Grand potential of free fermions on a three-dimensional net with coordination 4 and 5 at T = 1/4

The infinite net has sites A to E in each cell (r₁,r₂,r₃). The bonds are A–B, A–C, A–D, A–D(0,0,−1), B–C(1,0,0), B–E, B–E(0,0,−1), C–D(−1,0,0), C–E, D–E(0,1,0), D–E(0,1,−1) and their translates, where a bare letter means cell 0. Spinless fermions hop with the one-particle matrix h, whose elements are −1 on every bond, at zero chemical potential. With Boltzmann's constant 1, bound W = −T ln 2 − Ω, where Ω is the grand potential per site.

Bounds are rounded outwards (lower ones down, upper ones up), and the gaps between them come from the printed numbers.

Over h's eigenvalues ε, Ω = ⟨ε⟩/2 − T⟨ln 2cosh(ε/2T)⟩. So W is the mean of g(x) = (1/4) ln cosh(2√x) over the spectrum of x = h². As a sum of T ln(1 + x/ν²) over Matsubara frequencies ν, g has derivatives of alternating sign. The absolute entries of h map the site weights (4, 4, 4, 5, 5) to (18, 18, 18, 22, 22), at most 9/2 times as much, so x ≤ 81/4.

Summing the squares in a row of hᵏ gives the diagonal of h²ᵏ.
At A and B, h²: 4×1² = 4; h⁴: 4² + 3×2² + 8×1² = 36; h⁶: 10² + 2×9² + 8² + 5×3² + 8×2² + 13×1² = 416.
At C, h²: 4×1² = 4; h⁴: 4² + 2×2² + 10×1² = 34; h⁶: 2×9² + 2×8² + 4×3² + 8×2² + 18×1² = 376.
At D and E, h²: 5×1² = 5; h⁴: 5² + 4×2² + 9×1² = 50; h⁶: 2×11² + 10² + 2×9² + 4² + 4×3² + 8×2² + 16×1² = 604.

For k = 0, 1, …, the moments mₖ = ⟨xᵏ⟩ begin 1, 22/5, 206/5, 2416/5, 31926/5, 455472/5, 6856112/5, 107374632/5. The means of (81/4 − x)xᵏ begin 317/20, 479/10, 3511/10, 16998/5, 382059/10, 2367196/5.

A Gauss, Radau or Lobatto rule replaces the spectrum by a few weighted nodes with the same moments up to order K, fixing none, one or both ends of x's range as nodes. The others are the roots of a polynomial that is orthogonal under the weight which vanishes at those ends. The rule integrates a Hermite interpolant of g, whose remainder has one sign, so rules with a node at 0 give lower bounds and the others upper bounds.
K = 1: Lobatto gives (317/405) g(0) + (88/405) g(81/4), so W ≥ 0.451.
   Gauss gives g(22/5), so W ≤ 0.876.
K = 2: Radau gives (273/515) g(0) + (242/515) g(103/11), so W ≥ 0.637.
   Radau gives 0.9200 g(958/317) + 0.07998 g(81/4) ≈ 0.6405 + 0.1661, so W ≤ 0.807.
K = 3: Lobatto gives 0.4600 g(0) + 0.5058 g(3511/479) + 0.03420 g(81/4) ≈ 0 + 0.597 + 0.071, so W ≥ 0.668.
   Gauss, from the roots of 91x² − 1258x + 1786, gives 0.73673 g(1.6064) + 0.26327 g(12.218) ≈ 0.3404 + 0.4145, so W ≤ 0.755.
K = 4: Radau, from the roots of 2679x² − 51169x + 184925, gives 0.3794 g(0) + 0.47244 g(4.8410) + 0.148181 g(14.2591) ≈ 0 + 0.43789 + 0.25410, so W ≥ 0.691.
   Radau, from the roots of 654105x² − 7413194x + 7913926, gives 0.6617 g(1.193) + 0.3205 g(10.14) + 0.01781 g(81/4) ≈ 0.249 + 0.455 + 0.037, so W ≤ 0.741.
K = 5: Lobatto, from the roots of x² − 16.0846x + 46.9252, gives 0.3414 g(0) + 0.44533 g(3.8288) + 0.203116 g(12.2558) + 0.01015 g(81/4) ≈ 0 + 0.35857 + 0.32034 + 0.02108, so W ≥ 0.699.
   Gauss, from the roots of 350781x³ − 8400030x² + 47716057x − 33366794, gives 0.5715 g(0.8112) + 0.33966 g(7.4994) + 0.08884 g(15.64) ≈ 0.1622 + 0.4062 + 0.1603, so W ≤ 0.729.

Gaps are relative to the last row's midpoint, W ≈ 0.716, and some odd K are skipped.
K | W ≥ | W ≤ | gap/W
6 | 0.706 | 0.725 | 2.7%
7 | 0.709 | 0.721 | 1.7%
8 | 0.7122 | 0.7190 | 0.95%
10 | 0.7142 | 0.7170 | 0.39%
12 | 0.7149 | 0.7162 | 0.18%
14 | 0.71524 | 0.71576 | 0.073%
These rules and 14 exact moments took 0.6 s. The high-temperature series begins 11/5 − 206/15 + 38656/225 − 1447312/525 ≈ −2597, with growing terms. At K = 8, knowing only x ≤ 81/2 gives W ≤ 0.7199, and having no ceiling W ≤ 0.7205, which multiply the gap by 1.1 and 1.2.

Now reverse the hopping's sign on the A–B bonds.
At A and B, h²: 4×1² = 4; h⁴: 4² + 2² + 8×1² = 28; h⁶: 9² + 8² + 6² + 5² + 2×3² + 3×2² + 16×1² = 252.
At C, h²: 4×1² = 4; h⁴: 4² + 10×1² = 26; h⁶: 2×7² + 2×6² + 6×2² + 22×1² = 216.
At D and E, h²: 5×1² = 5; h⁴: 5² + 3×2² + 9×1² = 46; h⁶: 2×11² + 9² + 8² + 7² + 2×3² + 4×2² + 18×1² = 488.
The moments become 1, 22/5, 174/5, 1696/5, 18486/5, 214752/5, …, first differing at m₂. With the same K for both models, it takes K = 5 to prove that this lowers Ω, by W ≥ 0.742 against the old bound, W ≤ 0.729.